Bounds on the spin states of two spin-1/2 ions joined by a ligand at 150°

The cluster has four orbitals and six electrons, with model parameters in eV:
- ions A and B: orbital d₁ at ε = 0; U = 4
- ligand L: orbitals x and y at ε = −6; U = 4, J = 1.2
Each atom has Σ εᵢnᵢ + U Σ nᵢ↑nᵢ↓, plus Kanamori's (U − 5J/2)nᵢnⱼ − 2J Sᵢ·Sⱼ + J(c†ᵢ↑c†ᵢ↓cⱼ↓cⱼ↑ + h.c.) for each pair of its orbitals. The hopping −t Σσ (c†ᵢσ cⱼσ + h.c.) has t = 0.97 for A(d₁)–L(x); t = −0.97 for B(d₁)–L(x); t = 0.26 for A(d₁)–L(y) and B(d₁)–L(y).

E(S) is this finite model's lowest energy with total spin S, measured from −12 eV, the rounded minimum without hopping. Which spin is lowest, and how much of the Hilbert space does a proof need?

Bounds are rounded outwards (lower ones down, upper ones up, after a tiny safety margin that can shift even round values). Differences and percentages come from the printed numbers.

Write n(s) for an atom with n electrons and spin s. The atomic multiplets used below are
- A and B: 0(0) at 0; 1(1/2) at 0; 2(0) at 4
- L: 2(1) at −11.6; 2(0) at −9.2 and −6.8; 3(1/2) at −12; 4(0) at −12

Sort the states of spin S into classes by the multiplet on each atom, merging classes that differ by a symmetry of the bond pattern. If a state's parts have lengths xₖ, then ⟨H⟩ ≥ Σ fₖxₖ² − 2Σ τₖₗxₖxₗ, where fₖ is class k's atomic energy and τₖₗ, for l < k, is the norm of the hopping between two classes. So this comparison matrix's lowest eigenvalue bounds E(S) from below. The matrix has five classes for S = 0 and three classes for S = 1.

class | A L B | f | τ to earlier rows, S = 0 | τ to earlier rows, S = 1 | x² at the bound, S = 0 | true weight
1 | 1(1/2) 4(0) 1(1/2) | 0 | – | – | 0.862 | 0.871
2 | 2(0) 3(1/2) 1(1/2) | 4 | 1.42 to 1 | 1.42 to 1 | 0.123 | 0.117
3 | 2(0) 4(0) 0(0) | 4 | 1.42 to 2 | no such state | 0.012 | 0.009
4 | 2(0) 2(1) 2(0) | 8.4 | no such state | 1.42 to 2 | – | –
5 | 2(0) 2(0) 2(0) | 10.8 | 1.42 to 2 | no such state | 0.002 | 0.002
6 | 2(0) 2(0) 2(0) | 13.2 | 1.42 to 2 | no such state | 0.001 | 0.001

With their entries unrounded, the matrices' lowest eigenvalues are at least −0.5356 and −0.4749. Next, keep all states below a cut in f. Alone they give an upper bound. Keeping their coupling to the rest, whose own block is replaced by floors from its comparison matrix, gives a lower bound. For S = 0 the cuts keep 1, 7 and 7 of 10 states. The last row is a verified diagonalization, and the others took 0.05 s in all.

method | E(0) | E(1)
classes by charge alone | ≥ −0.537 | ≥ −0.475
classes by multiplet | ≥ −0.536 | ≥ −0.475
cut at 1 eV | [−0.536, 0.001] | [−0.475, 0.001]
cut at 6 eV | [−0.520, −0.487] | [−0.459, −0.452]
cut at 10 eV | [−0.520, −0.487] | [−0.459, −0.458]
all states | [−0.5197, −0.5196] | [−0.4585, −0.4584]

For S = 0 the multiplet bound misses the last row's upper end by 0.016 eV, or 3.1% of |E(0)|, which measures the gain from hopping. Making the true state's couplings between classes all negative changes nothing, so the slack comes from its parts not attaining the norms and floors. The ground state is a singlet, and the triplet is 61.1 to 61.3 meV higher. Given its upper bound, the rows down to classes by charge alone already exclude the other spin shown.

With every hopping scaled, the bound by multiplet and a numerical eigenvector give these brackets.

factor | E(0) | E(1) | width/|E(0)|
0.25 | [−0.03168, −0.03160] | [−0.03139, −0.03130] | 0.25%
0.5 | [−0.1286, −0.1273] | [−0.1241, −0.1227] | 1.0%
1.5 | [−1.235, −1.178] | [−1.004, −0.943] | 4.8%
2 | [−2.171, −2.058] | [−1.661, −1.523] | 5.5%